Ground-state energy in 9 dimensions of matter with the Gaussian core exp(−4r²)

Identical classical particles lie in 9 dimensions at mean density 1, with the pair energy v(r) = exp(−4r²). Bound e₀, the infimum of the energy per particle e over all periodic configurations, with any cell and any number of particles in it.

Bounds are rounded outwards (lower ones down, upper ones up). Gaps come from the printed bounds.

Write v = s + w with s ≥ 0 and ŵ ≥ 0. This Gaussian has v̂(0) = (π/4)^(9/2) = 0.3372, less than v(0) = 1, so take s = v and w = 0. Poisson summation gives
e = b + ½ Σ n s(r) + ½ Σ m ŵ(k),
where n is the mean number of partners at distance r, m ≥ 0 is the Bragg intensity at |k| > 0 (1 for each reciprocal vector of a lattice), and transforms use exp(−2πik·x). Both sums are nonnegative, as in Onsager's argument, so e₀ ≥ b = [ŵ(0) − w(0)]/2 = 0.

The lowest six of 8 crystals, with the nonzero sum taken over all shells and its tail bounded:
crystal | first two r (n) | ½ Σ n s | first two k (m) | e, at most
D₉⁺ | 1.414 (144), 1.5 (256) | 0.040112 | 1.414 (144), 1.5 (256) | 0.04012
A₉⁺² | 1.344 (90), 1.503 (252) | 0.048215 | 1.331 (90), 1.488 (90) | 0.04822
A₉⁺⁵ | 1.331 (90), 1.488 (90) | 0.049265 | 1.344 (90), 1.503 (252) | 0.04927
D₉ | 1.309 (144), 1.852 (2034) | 0.076804 | 1.08 (18), 1.527 (144) | 0.07681
A₉ | 1.244 (90), 1.76 (1260) | 0.0945104 | 1.078 (20), 1.438 (90) | 0.09452
D₉* | 1.08 (18), 1.527 (144) | 0.098404 | 1.309 (144), 1.852 (2034) | 0.09841

The sums can't both be small. For any radial Schwartz function g, Σ n g(r) − Σ m ĝ(k) = ĝ(0) − g(0), so g ≤ s and ĝ ≥ −ŵ give Cohn and Kumar's bound e₀ ≥ b + [ĝ(0) − g(0)]/2. One shell, the same in r and k, satisfies this identity for every cubic in x = πr² times e⁻ˣ if 8x² − 78x + 143 = 0 and n = m = eˣ/((4/9)x − 1). The larger root is x = 7.302, so r = 1.5246 and n = 660.6. A cubic can thus gain at most (660.6/2)(9.167×10⁻⁵ + 0), which rounds up to 0.0303. With x = πr² and y = πk², the transform takes x, x², x³ times e⁻ˣ to 4.5 − y, 24.75 − 11y + y², 160.875 − 107.25y + 19.5y² − y³ times e⁻ʸ. So
g = (0.0661 + 0.00728x + 0.0074x² − 0.000974x³) e⁻ˣ has
ĝ = (0.12531775 + 0.0157815y − 0.011593y² + 0.000974y³) e⁻ʸ.
Interval arithmetic proves both inequalities for this pair, which gains 0.029608875: e₀ ≥ 0.029.

Optimized polynomials, verified in the same way. Gaps are relative to the upper bound. The shells (uncertified) are the first with a weight over 0.001 in the relaxed optimum, the cheapest n, m ≥ 0 that obey Poisson's formula to that degree. No configuration need have them.
degree | r (n) | k (m) | lower bound | gap | seconds
3 | 1.525 (661) | 1.525 (661) | 0.03028 | 25% | 0.04
7 | 1.474 (437), 2.114 (7732) | 1.474 (437), 2.114 (7732) | 0.03695 | 7.9% | 0.05
11 | 1.464 (402), 2.053 (5143) | 1.464 (402), 2.053 (5143) | 0.03824 | 4.7% | 0.08
19 | 1.461 (391), 2.032 (4417) | 1.46 (391), 2.032 (4417) | 0.03862 | 3.7% | 0.1
31 | 1.46 (390), 2.03 (4348) | 1.46 (390), 2.03 (4348) | 0.03866 | 3.6% | 0.2
So 0.03866 ≤ e₀ ≤ 0.04012.

On the D₉⁺ crystal, the slack n (s − g)/2 or m (ŵ + ĝ)/2 of the last g is shared as 35.2% at r = 1.414, 21.3% at r = 1.5, 1.9% at r = 2, 21.9% at k = 1.414, 14.3% at k = 1.5, 1.7% at k = 2 and 3.7% farther out.

With the g of degree 31, Σ n (s − g) is at most twice the gap of 0.00146 in any configuration at least as good as the best crystal here. For r ≤ 1.15, s − g ≥ 0.0021, so a particle averages at most 1.4 partners there, where an ideal gas has 12. For r ≤ 1.3, s − g ≥ 0.0002, so a particle averages at most 15 partners there, where an ideal gas has 35.